Casimir bounds for Ni₈ as an 8-site fragment of the face-centred cubic lattice

All 8 sites are Ni²⁺ (s = 1). H = Σ J Sᵢ·Sⱼ over 10 bonds (model values, cm⁻¹):
J = 4 on 1–5, 2–4, 2–6, 3–5, 4–6, 5–7, 6–8
J = −4 on 1–2, 1–3, 3–4
Bound E₀, the lowest of its 6561 energies, by splitting H into solvable pieces.

Bounds are rounded outwards (lower ones down, upper ones up). Gaps, the slack and its shares come from the printed numbers.

If H is a sum of pieces, E₀ is at least the sum of their lowest eigenvalues. S(A) sums the spins on the sites A, so S(A)² = Σ s(s+1) + 2Σ Sᵢ·Sⱼ. Two such spins of sizes a and b, coupled to c (written a ⊗ b → c), have S(A)·S(B) = [c(c+1) − a(a+1) − b(b+1)]/2. Images are under (1 3)(2 4).

Minimizing each bond, E₀ ≥ −3×4×1×1 − 7×4×1×(1 + 1) = −68. That would need S₅·S(1,3,7) = −3×2 = −6, below its minimum −4.

A star is a site with some of its neighbours. A linear program shares the couplings among stars:
  4 S₅·S(1,3,7) ≥ −4×1×(3 + 1) = −16
  4 S₆·S(2,4,8) ≥ −4×1×(3 + 1) = −16
  −4 S₁·S₂ ≥ −4×1×1 = −4; likewise S₃·S₄
  −4 S₁·S₃ ≥ −4×1×1 = −4
  4 S₂·S₄ ≥ −4×1×(1 + 1) = −8
So E₀ ≥ −16 − 16 − 2×4 − 4 − 8 = −52. No weights do better: ⟨Sᵢ·Sⱼ⟩ = 1 on 1–2, 1–3, 3–4; −1 on 1–5, 2–6, 3–5, 4–6; −2 on 2–4, 5–7, 6–8 obeys all such inequalities at this energy. But it makes S(2,4,6)² = 6 + 2×(−2 − 2×1) = −2, below its minimum 0.

Adding triangles:
  4 S₅·S(1,3,7) ≥ −4×1×(3 + 1) = −16
  2 S(2,4,6)² ≥ 0
  −4 S₁·S₂ ≥ −4×1×1 = −4; likewise S₃·S₄
  −4 S₁·S₃ ≥ −4×1×1 = −4
  4 S₆·S₈ ≥ −4×1×(1 + 1) = −8
Subtract the squares' s(s+1) terms, 6×2 = 12. So E₀ ≥ −16 − 2×4 − 4 − 8 − 12 = −48. Bicliques such as S(1,4)·S(2,3) gain nothing.

S(A)², S(B)² and S(A)·S(B) commute, so mixed pieces are solvable too, bonded or not:
  −1.28 S(2,4)·S(1,3,8) + 0.96 S(2,4)² + 0.16 S(1,3,8)² is least at 2 ⊗ 3 → 5: −1.28×6 + 0.96×6 + 0.16×12 = 0
  −0.48 S₁·S(2,3,8) + 0.08 S(2,3,8)² is least at 1 ⊗ 3 → 4: −0.48×3 + 0.08×12 = −0.48 [2 images]
  4 S₅·S(1,3,7) + 0.56 S(1,3,7)² is least at 1 ⊗ 3 → 2: 4×(−4) + 0.56×12 = −9.28
  4 S₆·S(2,4,8) + 0.8 S(2,4,8)² is least at 1 ⊗ 2 → 1: 4×(−3) + 0.8×6 = −7.2
  −2.24 S₁·S(2,3) + 0.56 S(2,3)² is least at 1 ⊗ 2 → 3: −2.24×2 + 0.56×6 = −1.12 [2 images]
  −0.48 S₈·S(2,4) + 0.24 S(2,4)² is least at 1 ⊗ 1 → 2: −0.48×1 + 0.24×2 = 0
  −1.12 S₁·S₇ ≥ −1.12×1×1 = −1.12; likewise S₃·S₇
Pairs in several pieces get their full J: −0.48 − 1.28 − 2.24 = −4 on 1–2; 1.12 + 0.32 − 2×0.48 − 2×2.24 = −4 on 1–3; 1.12 + 0.16 − 1.28 = 0 on 1–4; 1.12 − 1.12 = 0 on 1–7; 0.32 + 0.16 − 0.48 = 0 on 1–8; 1.92 + 1.6 + 0.48 = 4 on 2–4; 1.6 + 0.16 − 0.48 − 1.28 = 0 on 2–8 (and pairs equivalent by symmetry). Subtract the squares' s(s+1) terms, 9.68×2 = 19.36. So E₀ ≥ −2×0.48 − 9.28 − 7.2 − 2×1.12 − 2×1.12 − 19.36 = −41.28.

Any state's mean energy bounds E₀ from above. A collinear state with 5, 6 down frustrates 2–4 and gives −9×4 + 4 = −32. In a coupled state Sᵢ acts as gᵢS(A) (projection theorem), with g = 1 at first. Joining A to B adds the energy K times the product S(A)·S(B), where K = Σ J gᵢgⱼ over the bonds between them:
  Align S(1,3,7) to 3: g = 1/3, inner bonds −4×1 = −4.
  S₂ with S₄, 1 ⊗ 1 → 1: product (2 − 2 − 2)/2 = −1, K = 4, energy −4; g scales by 1/2 and 1/2.
  S(2,4) with S₈, 1 ⊗ 1 → 2: product (6 − 2 − 2)/2 = 1, K = 0, energy 0; g scales by 1/2 and 1/2.
  S(1,3,7) with S₅, 3 ⊗ 1 → 2: product (6 − 12 − 2)/2 = −4, K = 3×4×(1/3) = 4, energy −16; g scales by (12 − 4)/6 = 4/3 and −1/3.
  S(2,4,8) with S₆, 2 ⊗ 1 → 1: product (2 − 6 − 2)/2 = −3, K = 2×4×(1/4) + 4×(1/2) = 4, energy −12; g scales by (6 − 3)/2 = 3/2 and −1/2.
  S(1,3,5,7) with S(2,4,6,8), 2 ⊗ 1 → 3: product (12 − 6 − 2)/2 = 2, K = −2×4×(3/8)×(4/9) = −4/3, energy −8/3.
So E₀ ≤ −2×4 − 16 − 12 − 8/3 = −116/3, with S = 3.

method | certified E₀ | relative gap to −40.007
10 bonds | ≥ −68.000 | 70%
+ 24 stars | ≥ −52.000 | 30%
+ 2 triangles | ≥ −48.000 | 20%
+ 1 biclique | ≥ −48.000 | 20%
10 pieces as above | ≥ −41.280 | 3.2%
best mixed pieces found (0.2 s) | ≥ −41.106 | 2.7%
SDP, ⟨O†O⟩ ≥ 0 for O linear in the spins (18 moments, <0.1 s) | ≥ −64.235 | 61%
SDP, O quadratic (244 moments, 0.1 s) | ≥ −40.412 | 1.0%
collinear | ≤ −32.000 | 20%
coupled | ≤ −38.666 | 3.4%
diagonalization (blocks ≤ 280, <0.1 s) | −40.008 to −40.007 | 0

Uncertified ⟨Sᵢ·Sⱼ⟩, averaged over images, in the ground state (coupled state in brackets): 0.642 (0.333) on 1–2, 0.905 (1.000) on 1–3, −1.272 (−1.333) on 1–5, −0.906 (−1.000) on 2–4, −0.702 (−0.750) on 2–6, −1.378 (−1.333) on 5–7, −1.581 (−1.500) on 6–8. The last split's slack, −40.007 + 41.28 = 1.273, divides among its pieces by how far their means in that state (from unrounded correlations) exceed their minima:
piece | mean | minimum | share with images
−2.24 S₁·S(2,3) + 0.56 S(2,3)² | −0.966 | −1.12 | 24%
−1.28 S(2,4)·S(1,3,8) + 0.96 S(2,4)² + 0.16 S(1,3,8)² | 0.28 | 0 | 22%
4 S₆·S(2,4,8) + 0.8 S(2,4,8)² | −6.94 | −7.2 | 20%
−0.48 S₁·S(2,3,8) + 0.08 S(2,3,8)² | −0.385 | −0.48 | 15%
4 S₅·S(1,3,7) + 0.56 S(1,3,7)² | −9.137 | −9.28 | 11%
−1.12 S₁·S₇ | −1.089 | −1.12 | 5%
−0.48 S₈·S(2,4) + 0.24 S(2,4)² | 0.032 | 0 | 3%

Diagonalization finds S = 3 for the ground state. It puts other total spins, led by 4, above −38.961, so at least 1.046 cm⁻¹ higher.